Sums of squares for the fully frustrated transverse-field Ising ladder

Each cell n ∈ ℤ has two spins ½, with Pauli matrices (Xₙ, Yₙ, Zₙ) and (X′ₙ, Y′ₙ, Z′ₙ), and

H = Σₙ [−XₙXₙ₊₁ + X′ₙX′ₙ₊₁ − 0.5 XₙX′ₙ − 0.75 (Zₙ + Z′ₙ)].

Bound the ground-state energy per cell, e, by writing H as a constant plus squares.

Bounds are rounded outwards (lower ones down, upper ones up). Gaps come from the printed numbers, unless stated otherwise.

Term by term, e ≥ −4. Anticommuting terms do better: (−X₁X₂ − 0.75Z₁)² = 1.5625 and (X′₁X′₂ − 0.75Z′₁)² = 1.5625, which leaves −0.5X₁X′₁, so e ≥ −1.25 − 1.25 − 0.5 = −3.

A square A†A has a nonnegative mean, and a Pauli string's lies in [−1, 1]. Write ≃ for equality once summed over translates.
A = 5 − 3Z′₂ − X₂X′₂ + 4X′₁X′₂ has A†A = 51 − 30Z′₂ − 8X′₁X₂ − 10X₂X′₂ + 40X′₁X′₂ ≃ 51 − 30Z′₁ − 10X₁X′₁ − 8X′₁X₂ + 40X′₁X′₂.
B = 5 − 3Z₁ − X₁X′₁ − 4X₁X₂ has B†B = 51 − 30Z₁ − 10X₁X′₁ + 8X′₁X₂ − 40X₁X₂.
The summand of H is then ≃ 0.025 A†A + 0.025 B†B − 2.55, so e ≥ −2.55.

Matrix-product states of bond dimension χ give e ≤ −2.302 (χ = 2) and −2.308 (χ = 4 to 32). From its unrounded means, the best has ⟨A†A⟩ = 4.82 and ⟨B†B⟩ = 4.82. With their weights these contribute 0.121 + 0.121 = 0.242, which up to rounding is its excess over −2.55. The best product state found has −2.2948, which puts the correlation energy at about 0.0132. Gaps to −2.308 below are fractions of that.

A semidefinite program finds the best squares built from all strings, of limited length, in a window of sites (ordered 1, 1′, 2, …), with leftover terms of H bounded by their size:

most factors | most sites spanned | window | strings | e ≥ | gap | time
1 | 1 | 4 | 13 | −2.550 | 18× | 0.01 s
1 | 1 | 12 | 37 | −2.416 | 818% | 0.02 s
2 | 2 | 4 | 40 | −2.520 | 16× | 0.02 s
2 | 2 | 10 | 112 | −2.409 | 765% | 0.1 s
2 | 3 | 6 | 100 | −2.387 | 598% | 0.08 s
3 | 3 | 4 | 112 | −2.519 | 16× | 0.05 s
3 | 3 | 6 | 208 | −2.386 | 591% | 0.6 s
2 | 3 | 10 | 184 | −2.335 | 205% | 0.8 s
3 | 4 | 6 | 397 | −2.386 | 591% | 3 s

So −2.335 ≤ e ≤ −2.308. The lower bound comes from the row (2, 3, 10), by a separate certificate that is not printed. The row (2, 3, 6) falls from −2.387 to −2.392 when the squares may not use XₙXₙ₊₁ anywhere and −2.392 without X′ₙX′ₙ₊₁. Dropping the identity, Xₙ, X′ₙ, XₙX′ₙ, X′ₙXₙ₊₁ or Zₙ alone widens its unrounded gap by under 1%. Other strings, which it uses no more than these, were not tested.

uncertified mean | best row's optimum | trial state
XₙXₙ₊₁ | 0.785 | 0.817
X′ₙX′ₙ₊₁ | −0.785 | −0.817
XₙX′ₙ | 0.085 | 0.066
Zₙ | 0.481 | 0.428
Z′ₙ | 0.481 | 0.428
X′ₙXₙ₊₁ | 0.000 | 0.000